A ground-state mean from energy bounds: the transverse-field Ising model on an infinite stub chain

Each site has a spin ½ with Pauli matrices X, Y, Z, and a string is a product of these. H is the sum of h over all shifts of the site numbers by multiples of 3. Its ground-state energy is e₀ for each copy of h. Enclose ⟨O⟩ in any ground state that those shifts leave unchanged, for
  (a) h = −3Z₁Z₂ − 2Z₁Z₃ − Z₃Z₄ − X₁ − X₂ − X₃
    O = X₁ + X₂ + X₃
  (b) h = −Z₁Z₂ − Z₁Z₃ − Z₃Z₄ − 3X₁ − 3X₂ − 3X₃
    O = X₁ + X₂ + X₃
  (c) h = −3Z₁Z₂ − 2Z₁Z₃ − 2Z₃Z₄ − X₁ − X₂ − X₃
    O = X₁ + X₂ + X₃

Bounds are rounded outwards (lower ones down, upper ones up). Percentages come from the rounded numbers as printed.

(a) For an upper bound, take these blocks side by side (unnormalized, with Z = 1 on ↑), repeated every three sites:
  7|↑⟩ + |↓⟩ on site 1, with ⟨X₁⟩ = 7/25, ⟨Z₁⟩ = 24/25
  6|↑⟩ + |↓⟩ on site 2, with ⟨X₂⟩ = 12/37, ⟨Z₂⟩ = 35/37
  6|↑⟩ + |↓⟩ on site 3, with ⟨X₃⟩ = 12/37, ⟨Z₃⟩ = 35/37
A term's mean is the product of its parts' means in the blocks. This gives ⟨h⟩ = −3·(24/25)·(35/37) − 2·(24/25)·(35/37) − (35/37)·(24/25) − 7/25 − 12/37 − 12/37 = −5899/925 ≤ −6.3772.

From here on, consider only states that H's shifts leave unchanged, so that a string and its shifts have the same mean. If K = h + λO has ⟨K⟩ ≥ L in every such state, then in a ground state λ⟨O⟩ is at least L minus the trial energy.

For λ = 1/2, K = −3Z₁Z₂ − 2Z₁Z₃ − Z₃Z₄ − (1/2)X₁ − (1/2)X₂ − (1/2)X₃. On any set of mutually anticommuting strings P, Σ⟨P⟩² ≤ 1, because the operator Σ⟨P⟩P has the mean Σ⟨P⟩² and squares to that same number. These inequalities can be added with weights. The weighted sets
  1 × {Z₁Z₂, X₁}
  2 × {Z₁Z₂, X₂}
  1 × {Z₁Z₃, X₁}
  1 × {Z₁Z₃, X₃}
  1 × {Z₃Z₄, X₃}
add up to 3⟨Z₁Z₂⟩² + 2⟨Z₁Z₃⟩² + ⟨Z₃Z₄⟩² + 2⟨X₁⟩² + 2⟨X₂⟩² + 2⟨X₃⟩² ≤ 6. By Cauchy–Schwarz, with each squared coupling divided by its coefficient in that sum,
  ⟨K⟩² ≤ 6·(9/3 + 4/2 + 1 + (1/4)/2 + (1/4)/2 + (1/4)/2) = 153/4,
so ⟨O⟩ ≥ (−√(153/4) + 6.3772)/(1/2) ≥ 0.385.

For λ = −1, K = −3Z₁Z₂ − 2Z₁Z₃ − Z₃Z₄ − 2X₁ − 2X₂ − 2X₃. The weighted sets
  1 × {Z₁Z₂, X₁}
  2 × {Z₁Z₂, X₂}
  1 × {Z₁Z₃, X₁}
  1 × {Z₁Z₃, X₃}
  1 × {Z₃Z₄, X₃}
add up to 3⟨Z₁Z₂⟩² + 2⟨Z₁Z₃⟩² + ⟨Z₃Z₄⟩² + 2⟨X₁⟩² + 2⟨X₂⟩² + 2⟨X₃⟩² ≤ 6. By Cauchy–Schwarz,
  ⟨K⟩² ≤ 6·(9/3 + 4/2 + 1 + 4/2 + 4/2 + 4/2) = 72,
so ⟨O⟩ ≤ (√72 − 6.3772) ≤ 2.109.

Hence 0.385 ≤ ⟨O⟩ ≤ 2.109, which is 29% of [−3, 3]. Numerically (uncertified, on a ring of 12 sites) ⟨O⟩ ≈ 0.845.

(b) For an upper bound, start from the state with X₁ = X₂ = X₃ = 1, repeated every three sites. With c = cos θ and s = sin θ, U = exp(iθG/2) has U†PU = cP + i·sPG if P anticommutes with G. Apply U, with all its repeats, in turn for
  G = Z₃Y₄, c₁ = 40/41, s₁ = 9/41
  G = Z₁Y₂, c₂ = 40/41, s₂ = 9/41
  G = Z₁Y₃, c₃ = 40/41, s₃ = 9/41
Only products of the fixed strings have nonzero means in the starting state, so ⟨Z₁Z₂⟩ = s₂ = 9/41, ⟨Z₁Z₃⟩ = c₁s₃ = 360/1681, ⟨Z₃Z₄⟩ = s₁c₃ = 360/1681, ⟨X₁⟩ = c₁c₂c₃ = 64000/68921, ⟨X₂⟩ = c₂ = 40/41, ⟨X₃⟩ = c₁c₃ = 1600/1681. This gives ⟨h⟩ = −9/41 − 360/1681 − 360/1681 − 3·(64000/68921) − 3·(40/41) − 3·(1600/1681) ≤ −9.2158.

For λ = 3/2, K = −Z₁Z₂ − Z₁Z₃ − Z₃Z₄ − (3/2)X₁ − (3/2)X₂ − (3/2)X₃. The weighted sets
  1 × {Z₁Z₂, X₂}
  1 × {Z₁Z₃, X₁}
  1 × {Z₃Z₄, X₃}
add up to ⟨Z₁Z₂⟩² + ⟨Z₁Z₃⟩² + ⟨Z₃Z₄⟩² + ⟨X₁⟩² + ⟨X₂⟩² + ⟨X₃⟩² ≤ 3. By Cauchy–Schwarz,
  ⟨K⟩² ≤ 3·(1 + 1 + 1 + (9/4)/1 + (9/4)/1 + (9/4)/1) = 117/4,
so ⟨O⟩ ≥ (−√(117/4) + 9.2158)/(3/2) ≥ 2.538.

For λ = −4, K = −Z₁Z₂ − Z₁Z₃ − Z₃Z₄ − 7X₁ − 7X₂ − 7X₃. The weighted sets
  1 × {Z₁Z₂, X₂}
  1 × {Z₁Z₃, X₁}
  1 × {Z₃Z₄, X₃}
add up to ⟨Z₁Z₂⟩² + ⟨Z₁Z₃⟩² + ⟨Z₃Z₄⟩² + ⟨X₁⟩² + ⟨X₂⟩² + ⟨X₃⟩² ≤ 3. By Cauchy–Schwarz,
  ⟨K⟩² ≤ 3·(1 + 1 + 1 + 49 + 49 + 49) = 450,
so ⟨O⟩ ≤ (√450 − 9.2158)/4 ≤ 3.000.

Hence 2.538 ≤ ⟨O⟩ ≤ 3.000, which is 7.7% of [−3, 3]. Numerically ⟨O⟩ ≈ 2.914.

(c) For an upper bound, take these blocks side by side, repeated every three sites:
  7|↑↑⟩ + |↑↓⟩ + |↓↑⟩ on sites 1 and 3, with ⟨X₁⟩ = ⟨X₃⟩ = 14/51, ⟨Z₁⟩ = ⟨Z₃⟩ = 49/51, ⟨Z₁Z₃⟩ = 47/51
  6|↑⟩ + |↓⟩ on site 2, with ⟨X₂⟩ = 12/37, ⟨Z₂⟩ = 35/37
This gives ⟨h⟩ = −3·(49/51)·(35/37) − 2·(47/51) − 2·(49/51)·(49/51) − 14/51 − 12/37 − 14/51 ≤ −7.2892.

For λ = 1, K = −3Z₁Z₂ − 2Z₁Z₃ − 2Z₃Z₄. The weighted sets
  3 × {Z₁Z₂}
  2 × {Z₁Z₃}
  2 × {Z₃Z₄}
add up to 3⟨Z₁Z₂⟩² + 2⟨Z₁Z₃⟩² + 2⟨Z₃Z₄⟩² ≤ 7. By Cauchy–Schwarz,
  ⟨K⟩² ≤ 7·(9/3 + 4/2 + 4/2) = 49,
so ⟨O⟩ ≥ (−√49 + 7.2892) ≥ 0.289.

For λ = −1, K = −3Z₁Z₂ − 2Z₁Z₃ − 2Z₃Z₄ − 2X₁ − 2X₂ − 2X₃. The weighted sets
  2 × {Z₁Z₂, X₁}
  6 × {Z₁Z₂, X₂}
  4 × {Z₁Z₃, X₁}
  1 × {Z₁Z₃, X₃}
  5 × {Z₃Z₄, X₃}
add up to 8⟨Z₁Z₂⟩² + 5⟨Z₁Z₃⟩² + 5⟨Z₃Z₄⟩² + 6⟨X₁⟩² + 6⟨X₂⟩² + 6⟨X₃⟩² ≤ 18. By Cauchy–Schwarz,
  ⟨K⟩² ≤ 18·(9/8 + 4/5 + 4/5 + 4/6 + 4/6 + 4/6) = 1701/20,
so ⟨O⟩ ≤ (√(1701/20) − 7.2892) ≤ 1.934.

Hence 0.289 ≤ ⟨O⟩ ≤ 1.934, which is 27% of [−3, 3]. Numerically ⟨O⟩ ≈ 0.726.